Stretching zero-point energy of difluorostannane

Consider the 4 bonds of difluorostannane (SMILES [F][SnH2][F]), leaving out all other motion: 1 and 2 are Sn–F (1.939 Å, a = 1.64 Å⁻¹); 3 and 4 are Sn–H (1.707 Å, a = 1.32 Å⁻¹). With Δrᵢ a bond's extension and aᵢ its Morse parameter, let xᵢ = aᵢΔrᵢ ∈ ℝ, pᵢ = −i∂/∂xᵢ and yᵢ = 1 − exp(−xᵢ). Wilson's kinetic matrix and B3LYP/def2-SVP force constants, rounded and without couplings under 0.4%, give symmetric matrices g and f. In cm⁻¹, H = p·gp + y·fy, with

p·gp = 2.76(p₁² + p₂²) + 29.4(p₃² + p₄²) − 0.18(p₁p₂ + p₁p₃ + p₁p₄ + p₂p₃ + p₂p₄) − 0.27p₃p₄,
y·fy = 37000(y₁² + y₂²) + 32600(y₃² + y₄²) + 1500y₁y₂ + 710(y₁y₃ + y₁y₄ + y₂y₃ + y₂y₄) − 570y₃y₄.

Bound its lowest eigenvalue E. All claims are about this model, not about experiment.

Bounds, including any figure marked "at least", are rounded outwards (lower ones down, upper ones up); within lower bounds, ε and d·η/2 are rounded up, and the bonds' energies down, while the full N is shrunk slightly. The percentages below come from the printed numbers.

Uncoupled, each bond would be a Morse oscillator with energy √(gᵢᵢfᵢᵢ) − gᵢᵢ/4, in all 2·318.8722 + 2·971.6495 = 2581.0434. Since |2gᵢⱼpᵢpⱼ| ≤ ε(gᵢᵢpᵢ² + gⱼⱼpⱼ²) for ε = |gᵢⱼ|/√(gᵢᵢgⱼⱼ), and likewise for f, paying for the cross terms leaves the shares (0.947, 0.947, 0.975, 0.975) of the gᵢᵢ and (0.957, 0.957, 0.969, 0.969) of the fᵢᵢ. So E ≥ 2·303.56 + 2·944.41 = 2495.94, and with one quantum in bond 1 the next level is at least 3099.15.

Completing a square with any vector field F(x) gives p·gp ≥ div F − F·g⁻¹F. Take F = N(y − η) for a matrix N with diagonal d, so that div F = Σdᵢ(1 − yᵢ), and put η = f⁻¹d/2. What remains is a quadratic form, and

E ≥ tr N − d·η/2 whenever f − Nᵀg⁻¹N ⪰ 0.

For N = diag(317.4, 317.4, 972.2, 972.2) that matrix has the pivots 452, 5.93, 444, 8.22, and E ≥ 2579.2 − 15.79. The choice N = √(gf) makes the matrix vanish. Its trace is half the sum of the harmonic frequencies 634.8, 642.8, 1944.7, 1971.0, which before their rounding is at least 2596.69756. It has d = (319.38, 319.38, 978.97, 978.97) and η = (0.00395, 0.00395, 0.0151, 0.0151), whose unrounded values give d·η/2 ≤ 16.00449. A rounded version that passes the test exactly is N = [319.37, −2.05, −1.52, −1.52; −2.05, 319.37, −1.52, −1.52; 5.42, 5.42, 978.97, −6.55; 5.42, 5.42, −6.55, 978.97], which gives 2580.675.

From above, take the product of exp(−bᵢ(1 − mᵢ)xᵢ + bᵢyᵢ), with b = (115.8, 115.8, 33.3, 33.3) and means ⟨y⟩ = m = (0.00395, 0.00395, 0.0151, 0.0151). Its energy is 1282.582 (kinetic) + 1282.451 (variances) + 16.084 (m·fm). Ritz's method multiplies it by polynomials in y. Each distance below is to the best opposite bound, 2580.693882 or 2580.693883, relative to the anharmonic correction 16.00449.

method | bound | distance | time
N diagonal | ≥ 2563.41 | 108% | 30 ms
N full (16 entries) | ≥ 2580.69307 | 0.0051% | 9 ms
degree 0 (1 function) | ≤ 2581.12 | 2.7% | 30 ms
degree 2 (15 functions) | ≤ 2580.6968 | 0.018% | 40 ms
degree 4 (70 functions) | ≤ 2580.693888 | 3.7×10⁻⁵% | 40 ms
degree 6 (210 functions) | ≤ 2580.693883 | 6.2×10⁻⁶% | 60 ms

Temple's inequality, with the variance 9.967×10⁻⁵ at degree 6 and the next level's bound 3099.15, gives E ≥ 2580.693882. That beats the full N. So 2580.693882 ≤ E ≤ 2580.693883 for difluorostannane, and the uncoupled value is too high by at least 0.34.

Forcing some entries of N to zero, and maximizing its trace again, shows what the 3 kinds of pair with the largest |NᵢⱼNⱼᵢ| are worth; the loss is the fall in the lower bound. Couplings are relative to the geometric mean of the diagonal, and the correlation of the y's is the Ritz state's.

pairs | bonds | in g | in f | correlation | loss
(3,4) | Sn–H, Sn–H | −0.005 | −0.009 | 0.002 | 13
(1,3) (1,4) (2,3) (2,4) | Sn–F, Sn–H | −0.010 | 0.010 | −0.009 | <0.3
(1,2) | Sn–F, Sn–F | −0.033 | 0.020 | −0.026 | 4.0

For other masses, recalculate the full N, and the Ritz value at degree 6 with b and m adapted to the new g. A deuteron on bond 3 makes g₃₃ = 14.84 and 2300.8638 ≤ E ≤ 2300.8647.

Gaps and ratios use the printed bounds unless stated. Intermediate decimals and uncertified values are each rounded from full precision. The final lower bound is from Temple's inequality. The rounded N that is printed proves less.